The saturation field of the spin-1 Ising–Heisenberg bond-alternating chain with single-ion anisotropy

Each cell n ∈ ℤ has spins aₙ and bₙ of length 1 (ħ = 1), and

H = H₀ − h Sᶻ_total, with H₀ = Σₙ [−aᶻₙbᶻₙ + 0.75 bₙ·aₙ₊₁ + (aᶻₙ)² + (bᶻₙ)²].

Bracket h_sat, the least h at which the polarized state is a ground state.

Bounds and percentage ranges are rounded outwards (lower ends down, upper ends up), sometimes with a tiny safety margin. Excesses come from the printed numbers.

The polarized state has ⟨H₀⟩ = −1 + 0.75 × 1 + 2 × 1 = 1.75 per cell. A magnon (one spin lowered by a step) of momentum k costs an eigenvalue of h + T, where the Hermitian matrix T has

T_aa = −0.75, T_bb = −0.75, T_ab = 0.75 e^(−ik).

At every k, det(h + T) = h(h − 1.5). The largest root in h is the same at every k (a flat band). Below it a magnon lowers the energy, so h_sat ≥ h₁ = 1.5.

For each spin let ν = s − Sᶻ and β = S⁺/√(2s). Then, summing the quadratic form over sites, H = const + β†(h + T)β + V, with

V = Σₙ [−ν(aₙ)ν(bₙ) + 0.75 ν(bₙ)ν(aₙ₊₁) + (h + 1.25) ν(aₙ)(ν(aₙ) − 1)/2 + (h + 1.25) ν(bₙ)(ν(bₙ) − 1)/2].

At h = 1.5, with |A|² = A†A, β†(h + T)β = Σₙ [(3/8) |b⁺ₙ + a⁺ₙ₊₁|²]. Magnons attract through ν(aₙ)ν(bₙ), so h₁ might not suffice.

N magnons that change H₀ by E prove h_sat ≥ −E/N. A site named twice is lowered twice. On Bloch sums of the magnon pairs a₁b₁, a₁a₂, b₁b₂ and b₁a₃ with momentum 0, H₀ changes by [[−2.5, 0.75, 0.75, 0], [0.75, −1.5, 0, 0.75], [0.75, 0, −1.5, 0.75], [0, 0.75, 0.75, −1.5]], with lowest level at most −3.3788, so h_sat ≥ 1.6894, above h₁. Each row below limits the span from the first magnon to the last, in sites ordered a₁, b₁, a₂, …, which cramps the larger N.

N | greatest span | states | momentum | mean span | h_sat ≥ | above h₁?
2 | 48 | 98 | 0 | 1.6 | 1.6894 | yes
3 | 24 | 648 | 0 | 3.7 | 1.7059 | yes
4 | 12 | 860 | 0 | 5.7 | 1.7249 | yes
5 | 8 | 756 | 0 | 7.4 | 1.6872 | yes
6 | 6 | 432 | 0 | 5.3 | 1.3214 | no

The four magnons favour a₁b₁a₃b₃ (20%), a₁b₁b₂b₃ (8.8%) and a₁a₂a₃b₃ (8.8%), with the rest spread over other configurations. A matrix-product state of bond dimension 8 has ⟨H₀⟩ ≤ −0.02098 and ⟨Sᶻ⟩ ≥ 0.99999 per cell, which gives h_sat ≥ (1.75 + 0.02098)/(2 − 0.99999) ≥ 1.7709.

From above, H is the sum of the translates of

K = −aᶻ₁bᶻ₁ + (3/4) b₁·a₂ + (1/2) [(aᶻ₁)² + (aᶻ₂)²] + (bᶻ₁)² − h[(1/2) (aᶻ₁ + aᶻ₂) + bᶻ₁],

whose polarized state lies below all its states with 1, 2, 3 and 4 magnons beyond h ≈ 3.00000, 1.888, 1.298 and 0.831 respectively (no larger number needs more than the highest of these), so h_sat ≤ 3.00001. Longer runs of sites, and added terms that cancel between translates, give these upper bounds:

best cluster tried of each length | equal shares | best terms added | excess over 1.7709 | time
a₁b₁a₂ | 3.00001 | 1.791 | 1.1% | 0.06 s
b₁…a₃ | 2.019 | 1.791 | 1.1% | 0.09 s
a₁…a₃ | 2.585 | 1.7743 | 0.19% | 0.3 s
b₁…a₄ | 2.061 | 1.7743 | 0.19% | 1 s

So 1.7709 ≤ h_sat ≤ 1.7743, which exceeds h₁ by 18.0 to 18.3%. The lower bound comes from the matrix-product state, and the upper from the row a₁…a₃, by separate certificates that are not printed.

With coupling g on (aᶻₙ)² + (bᶻₙ)², and 2, 3 and 4 magnons kept within spans of only 32, 16 and 10 sites, which can understate or hide their binding:

g | h₁ | reached at | from 2 to 4 magnons | best upper bound on b₁…a₄
0.25 | 0.75 | every k | 0.9749 (N = 4) | 1.0243
0.5 | 1 | every k | 1.2249 (N = 4) | 1.2743
1.5 | 2 | every k | 2.2249 (N = 4) | 2.2743
2 | 2.5 | every k | 2.7249 (N = 4) | 2.7743
3 | 3.5 | every k | 3.7249 (N = 4) | 3.7743